Moment hierarchy for the mixed-spin (2, 1/2) Heisenberg model on the triangular kagome lattice with centred dodecagons, J = (0.4, 0.6, 0.5, 1)

Spins 2 (A and B sites) and 1/2 (C sites) sit on the infinite triangular kagome lattice with centred dodecagons. Its 2D cell has ten sites (A, B1 to B3, C1 to C6), and C4(−1,1) is C4 shifted by (−1,1) cells. Each cell's 30 bonds form four symmetry classes:
class 1, J₁ = 0.4: B1–C1, B1–C2, B1–C3, B1–C4, B2–C1, B2–C4(−1,1), B2–C5, B2–C6(−1,1), B3–C2(0,−1), B3–C3, B3–C5(0,−1), B3–C6 (making a connected net)
class 2, J₂ = 0.6: C1–C2, C1–C5, C2–C5, C3–C4, C3–C6, C4–C6 (making triangles)
class 3, J₃ = 0.5: A–B1, A–B1(−1,0), A–B2, A–B2(0,−1), A–B3, A–B3(−1,1) (spokes, making a connected net)
class 4, J₄ = 1: A–C1, A–C2(−1,0), A–C3, A–C4(−1,0), A–C5(0,−1), A–C6(−1,1) (spokes, making six-arm stars)
H = Σ J Sᵢ·Sⱼ counts each bond once, with ħ = 1. Bound the ground-state energy per site, e.

Bounds and proved ranges are rounded outwards (lower ends down, upper ends up), and a tiny safety margin can shift even round values. Gaps and percentages come from the printed numbers.

Let c₁, c₂, c₃, c₄ be the means of ⟨S·S⟩ over each class. Then e = 0.48 c₁ + 0.36 c₂ + 0.3 c₃ + 0.6 c₄. Squares give a first bound. Their four-spin terms cancel by S×S = iS, and an unbonded pair is given its extreme S·S.
Let S be A's spin, and L₃ the sum over B1, B1(−1,0), B2, B2(0,−1), B3, B3(−1,1) and L₄ the sum over C1, C2(−1,0), C3, C4(−1,0), C5(0,−1), C6(−1,1). For U = −13S − 1.7 L₃ − 2L₄ + iS×(0.8 L₃ + L₄) and V = 25.9 + S·(0.8 L₃ + L₄),
  0 ≤ U†·U + V² = 1684.81 + 103.08 S·L₃ + 124.8 S·L₄ + 6.73 L₃² + 16.4 L₃·L₄ + 10L₄².
On average S·L₃ = 6c₃, S·L₄ = 6c₄, L₃² ≤ 156, L₃·L₄ ≤ 24 + 12c₁ and L₄² ≤ 12, so 196.8 c₁ + 618.48 c₃ + 748.8 c₄ ≥ −3248.29.
Let S be C1's spin, and L₁ the sum over B1, B2, L₂ the sum over C2, C5 and L₄ the spin of A. For U = −2.3 S − 0.2 L₁ − 0.2 L₂ − 0.5 L₄ + iS×(0.5 L₁ + 0.3 L₂ + L₄) and V = 1.2 + S·(0.5 L₁ + 0.3 L₂ + L₄),
  0 ≤ U†·U + V² = 5.4075 + 3.97 S·L₁ + 2.81 S·L₂ + 7.3 S·L₄ + 0.2275 L₁² + 0.305 L₁·L₂ + 0.95 L₁·L₄ + 0.1075 L₂² + 0.65 L₂·L₄ + L₄².
On average S·L₁ = 2c₁, S·L₂ = 2c₂, S·L₄ = c₄, L₁² ≤ 20, L₁·L₂ ≤ 2 + 2c₁, L₁·L₄ = 2c₃, L₂² = 1.5 + 2c₂, L₂·L₄ ≤ 2 and L₄² = 6, so 8.55 c₁ + 5.835 c₂ + 1.9 c₃ + 7.3 c₄ ≥ −18.02875.
Multiplying by 131/400000 and 0.0486 and adding gives e ≥ −1.94002 + R, with the remainder R = 0.00002 c₁ + 0.07642 c₂ + 0.00511 c₃ − 0.00002 c₄ (rounded away from zero). Since c₁ ≥ −3/2, c₂ ≥ −3/4, c₃ ≥ −6 and c₄ ≤ 1, R ≥ −0.08803. So e ≥ −2.0281.

Any state bounds e from above. These repeat a unit along the given cell vectors, perhaps with commuting or disjoint gates on top, so that interval arithmetic can evaluate them on the infinite lattice.
optimized unit | repeated by | e ≤
20 unentangled spins | (1,0) (1,−2) | −1.3756
20 spins with 60 commuting gates exp(−iθSᶻSᶻ), one a bond, in local axes | (1,0) (1,−2) | −1.5010
two 10-site clusters | (1,0) (1,−2) | −1.4707
two 10-site clusters joined by four 3-site and four 2-site gates | (1,0) (1,−2) | −1.5012

The matrix ⟨P†Q⟩ over any list of operators is positive semidefinite in every state. A ground state averaged over symmetries keeps its energy, so entries can be equated under translations and 12 point operations, and many vanish or coincide by spin symmetries and time reversal. Optimizing over the remaining entries, or moments, is a semidefinite program, whose dual certificate is verified in interval arithmetic. Lists are centred on A, B1 and C1, with 1 included, and reach is the sum of an operator's sites' distances from the centre, in bonds. For example, with A, B1, C1 as sites 0 to 2, the matrix's real part, summed over components, includes
P \ Q | S₀ | S₁ | S₂ | iS₀×S₁ | iS₀×S₂
S₀ | 6 | c₃ | c₄ | −c₃ | −c₄
S₁ | c₃ | 6 | c₁ | c₃ | 0
S₂ | c₄ | c₁ | 3/4 | 0 | c₄
iS₀×S₁ | −c₃ | c₃ | 0 | 36 − c₃ − ⟨(S₀·S₁)²⟩ | 6c₁ − Re⟨(S₀·S₁)(S₀·S₂)⟩
iS₀×S₂ | −c₄ | 0 | c₄ | 6c₁ − Re⟨(S₀·S₁)(S₀·S₂)⟩ | 3 − (1/2)c₄

rung | operators added (how many at each centre) | moments | e ≥ | relative gap to −1.5012 | uncertified c₁, c₂, c₃, c₄ | seconds
1 | Sᵢ to reach 1 (13+7+6) | 16 | −2.3398 | 56% | 0.04, −0.37, −4.92, −1.25 | <0.1
2 | Sᵢ to reach 3 (79+51+48) | 131 | −2.3398 | 56% | 0.04, −0.37, −4.92, −1.25 | 0.1
3 | Sᵢ·Sⱼ on bonds to reach 3 (54+38+29) | 311 | −2.1828 | 45% | 0.08, −0.20, −5.47, −0.85 | 0.3
4 | Sᵢ×Sⱼ on bonds to reach 2 (24+12+10) | 370 | −1.6826 | 12% | −0.05, −0.21, −3.82, −0.73 | 0.4
5 | rank-2 SᵢSⱼ on bonds to reach 2 (24+12+10) | 370 | −1.6826 | 12% | −0.05, −0.21, −3.82, −0.73 | 0.4
6 | products of spins two steps apart to reach 2 (216+87+57) | 1303 | −1.6022 | 6.7% | −0.06, −0.25, −3.73, −0.61 | 3
7 | three-spin products to reach 2 (264+60+40) | 2812 | −1.5926 | 6.1% | −0.04, −0.24, −3.73, −0.61 | 12
Rank 2 is the symmetric traceless part of the tensor product, and pairs two steps apart get all three products. Three-spin products live on connected triples, as Sᵢ(Sⱼ·Sₖ) and Sᵢ·(Sⱼ×Sₖ). The levels of a three-arm star require 2c₃ + c₄ ≥ −11, but rungs 1, 2 and 3 have −11.09, −11.09 and −11.79. Rung 4 has −8.37.

Starting from rung 6's −1.6022, each group of operators is either dropped or extended by one shell, and the extensions' gains were used to choose rung 7:
operators | e ≥ if dropped | next reach (how many) | moments | e ≥ if extended
Sᵢ | −1.9343 | 4 (121+111+95) | 1403 | −1.5981
Sᵢ·Sⱼ on bonds | −1.7119 | 4 (72+58+43) | 1572 | −1.6022
Sᵢ×Sⱼ on bonds | −1.7295 | 3 (54+38+29) | 1897 | −1.6007
rank-2 SᵢSⱼ on bonds | −1.6022 | 3 (54+38+29) | 1897 | −1.6022
products of spins two steps apart | −1.6826 | 3 (324+207+141) | 2751 | −1.6020
three-spin products | absent | 2 (264+60+40) | 2812 | −1.5926
Dropping Sᵢ costs most, 0.3321 or 329% of that rung's gap. Of the extensions that were run, that of three-spin products gains most, 0.0096 or 9.5% of that rung's gap.

Rung 7 raises the −2.0281 worked out above to −1.5926, with a separate certificate that isn't printed. So −1.5926 ≤ e ≤ −1.5012, which is 0.1256 to 0.2170 below the unentangled state's −1.3756. Minimizing and maximizing a mean under rung 6 and e ≤ −1.5012 bounds it too.
symmetry-averaged mean | rung 7, uncertified | best trial state | proved range
c₁ | −0.043 | 0.123 | −0.736 to 0.650
c₂ | −0.239 | −0.099 | −0.251 to 0.093
c₃ | −3.732 | −3.691 | not run
c₄ | −0.610 | −0.696 | −1.102 to 0.096
S·S on A–C2 (2 steps) | 0.253 | not run | −0.526 to 0.707
S·S on A–A(1,0) (2 steps) | 2.373 | not run | −0.226 to 3.920
S·S on A–B1(0,−1) (3 steps) | −3.225 | not run | −4.387 to −0.319
S·S on A–C3(0,1) (3 steps) | 0.132 | not run | not run
S·S on A–C4(0,1) (4 steps) | −0.413 | not run | not run

At other values of J₃, rung 6 and a state with commuting gates, its repeating unit and angles chosen afresh for each row, give these bounds, beside the rung's uncertified means:
J₃ | e ≥ | e ≤ | relative gap | c₁ | c₂ | c₃ | c₄ | S·S on A–C2
−0.1 | −1.4068 | −1.3700 | 2.7% | −1.07 | 0.17 | 3.63 | −1.23 | −0.71
0.1 | −1.0398 | −0.9407 | 11% | −0.73 | −0.02 | 1.30 | −1.27 | 0.18
0.3 | −1.1970 | −1.0860 | 10% | −0.27 | −0.19 | −2.83 | −0.81 | 0.41
0.7 | −2.0682 | −1.9707 | 4.9% | 0.05 | −0.25 | −3.99 | −0.54 | 0.13
0.9 | −2.5549 | −2.4599 | 3.9% | 0.13 | −0.25 | −4.11 | −0.52 | 0.04
1.3 | −3.5542 | −3.4577 | 2.8% | 0.26 | −0.25 | −4.21 | −0.51 | −0.11